Building the Kantorovich potential of five electrons on 9 sites of a honeycomb lattice

A finite lattice model has five electrons, at most one per site. Along two unit vectors at 60°, the sites are A (4,0), B (4,1), C (2,2), D (1,3), E (3,3), F (1,4), G (0,5), H (2,5), J (0,6):

     A
      B
   C
  D   E
   F
  G   H
   J

The gate-screened pair energy 120(1/r − 1/√(r² + 9)) is rounded to w = 82, 35, 27, 15, 12, 8, 8, 6, 5, 4, 3 at squared distances r² = 1, 3, 4, 7, 9, 12, 13, 16, 19, 21, 28. The mean occupations are ρ = A 0.35, B 0.35, C 0.55, D 0.65, E 0.4, F 0.65, G 0.8, H 0.5, J 0.75. A plan is a mixture of configurations (lists of occupied sites) with these means, and V is the least mean repulsion of any plan. No quantum state with these occupations has less.

The pair energies are
   B  C  D  E  F  G  H  J
A 82 27 12 15  8  4  5  3
B    35 15 35 12  6  8  4
C       82 35 35 15 12  8
D          27 82 35 15 15
E             35 15 35 12
F                82 35 35
G                   27 82
H                      35

Given any potential u on the sites, call a configuration's repulsion minus its sum of u its net energy. If c is the lowest of the 126 net energies, averaging gives V ≥ c + Σ u_i ρ_i. Start from u = 0. The lowest configuration is ADEHJ, so V ≥ c = 12 + 15 + 5 + 3 + 27 + 15 + 15 + 35 + 12 + 35 = 174.

If every lowest configuration has at most k electrons in a set S, but ρ(S) > k, raising u on S by δ gains δ(ρ(S) − k), until a fuller configuration ties. Each step scans many sets for an S with a large gain. It lists the configurations that are lowest, then one that ties with them soonest and its present net energy.
1. S = CDFGJ has ρ = 3.4 but gets 2 from ADEHJ. ACFHJ has 3 there, at 203, so δ = 29. Now u = (0, 0, 29, 29, 0, 29, 29, 0, 29), c = 116, V ≥ 214.6.
2. S = BDFG has ρ = 2.45 but gets 1 from ACFHJ, ADEHJ. ADEGH has 2 there, at 190 − 29 − 29 = 132, so δ = 16. Now u = (0, 16, 29, 45, 0, 45, 45, 0, 29), c = 100, V ≥ 237.8.
3. S = CDEFGHJ has ρ = 4.3 but gets 4 from ACFHJ, ADEGH, ADEHJ, BCFHJ. CDEHJ has 5 there, at 276 − 29 − 45 − 29 = 173, so δ = 73. Now u = (0, 16, 102, 118, 73, 118, 118, 73, 102), c = −192, V ≥ 259.7.
4. S = FG has ρ = 1.45 but gets at most 1 from ACFHJ, ADEGH, ADEHJ, BCFHJ, CDEHJ, CEGHJ. ACFGH has 2 there, at 250 − 102 − 118 − 118 − 73 = −161, so δ = 31. Now u = (0, 16, 102, 118, 73, 149, 149, 73, 102), c = −223, V ≥ 273.65.
5. S = DF has ρ = 1.3 but gets at most 1 from ACFGH, ACFHJ, ADEGH, BCFHJ, CEGHJ. BDFHJ has 2 there, at 256 − 16 − 118 − 149 − 73 − 102 = −202, so δ = 21. Now u = (0, 16, 102, 139, 73, 170, 149, 73, 102), c = −244, V ≥ 279.95.
6. S = ABCDFGJ has ρ = 4.1 but gets at most 4 from ACFGH, ACFHJ, ADEGH, BCFHJ, BDFHJ. BCFGJ has 5 there, at 314 − 16 − 102 − 170 − 149 − 102 = −225, so δ = 19. Now u = (19, 35, 121, 158, 73, 189, 168, 73, 121), c = −320, V ≥ 281.85.
7. S = DFG has ρ = 2.1 but gets at most 2 from ACFGH, ACFHJ, BCFGJ, BCFHJ, BDFHJ. BDFGH has 3 there, at 317 − 35 − 158 − 189 − 168 − 73 = −306, so δ = 14. Now u = (19, 35, 121, 172, 73, 203, 182, 73, 121), c = −348, V ≥ 283.25.
8. S = CD has ρ = 1.2 but gets 1 from ACFGH, BCFGJ, BDFGH, BDFHJ. CDEGJ has 2 there, at 326 − 121 − 172 − 73 − 182 − 121 = −343, so δ = 5. Now u = (19, 35, 126, 177, 73, 203, 182, 73, 121), c = −353, V ≥ 284.25.
9. S = ADFGJ has ρ = 3.2 but gets 3 from ACFGH, BCFGJ, BDFGH, BDFHJ, CDEGJ, CDGHJ. ACFGJ has 4 there, at 299 − 19 − 126 − 203 − 182 − 121 = −352, so δ = 1. Now u = (20, 35, 126, 178, 73, 204, 183, 73, 122), c = −356, V ≥ 284.45.
10. S = EFGHJ has ρ = 3.1 but gets 3 from ACFGH, ACFGJ, ADEGJ, BCFGJ, BDFGH, BDFHJ, CDEGJ, CDGHJ. CEFGJ has 4 there, at 354 − 126 − 73 − 204 − 183 − 122 = −354, so δ = 2. Now u = (20, 35, 126, 178, 75, 206, 185, 75, 124), c = −362, V ≥ 284.65.

The lowest configurations can now be mixed into ρ, and such a plan attains the bound:
probability | configuration | repulsion | sum of u
0.2 | BDFHJ | 15 + 12 + 8 + 4 + 82 + 15 + 15 + 35 + 35 + 35 = 256 | 618
0.15 | ACFGH | 27 + 8 + 4 + 5 + 35 + 15 + 12 + 82 + 35 + 27 = 250 | 612
0.15 | ADEGJ | 12 + 15 + 4 + 3 + 27 + 35 + 15 + 15 + 12 + 82 = 220 | 582
0.15 | CDEGJ | 82 + 35 + 15 + 8 + 27 + 35 + 15 + 15 + 12 + 82 = 326 | 688
0.1 | BDFGH | 15 + 12 + 6 + 8 + 82 + 35 + 15 + 82 + 35 + 27 = 317 | 679
0.1 | CEFGJ | 35 + 35 + 15 + 8 + 35 + 15 + 12 + 82 + 35 + 82 = 354 | 716
0.05 | ACFGJ | 27 + 8 + 4 + 3 + 35 + 15 + 8 + 82 + 35 + 82 = 299 | 661
0.05 | BCFGJ | 35 + 12 + 6 + 4 + 35 + 15 + 8 + 82 + 35 + 82 = 314 | 676
0.05 | CDGHJ | 82 + 15 + 12 + 8 + 35 + 15 + 15 + 27 + 82 + 35 = 326 | 688
Hence V = 0.2·256 + 0.15·250 + 0.15·220 + 0.15·326 + 0.1·317 + 0.1·354 + 0.05·299 + 0.05·314 + 0.05·326 = 284.65, which is 65.42 below the mean field, Σ_{i<j} w_ij ρ_i ρ_j ≈ 350.07. Relative to that 65.42, the gap was 169% initially, 72% after step 2, 7.2% after step 5, 0.61% after step 8 and 0.31% after step 9.

A state with this density exceeds V by its mean net energy above c. The next configurations are BCFGH (2 above), BDFGJ (2 above), ADEFJ (3 above), ADFGH (3 above), ADFHJ (4 above) and ADFGJ (7 above), which ties with two others. So any state with this density, quantum or classical, whose repulsion is at most 284.85 has at least 90% of its probability on the nine lowest ones.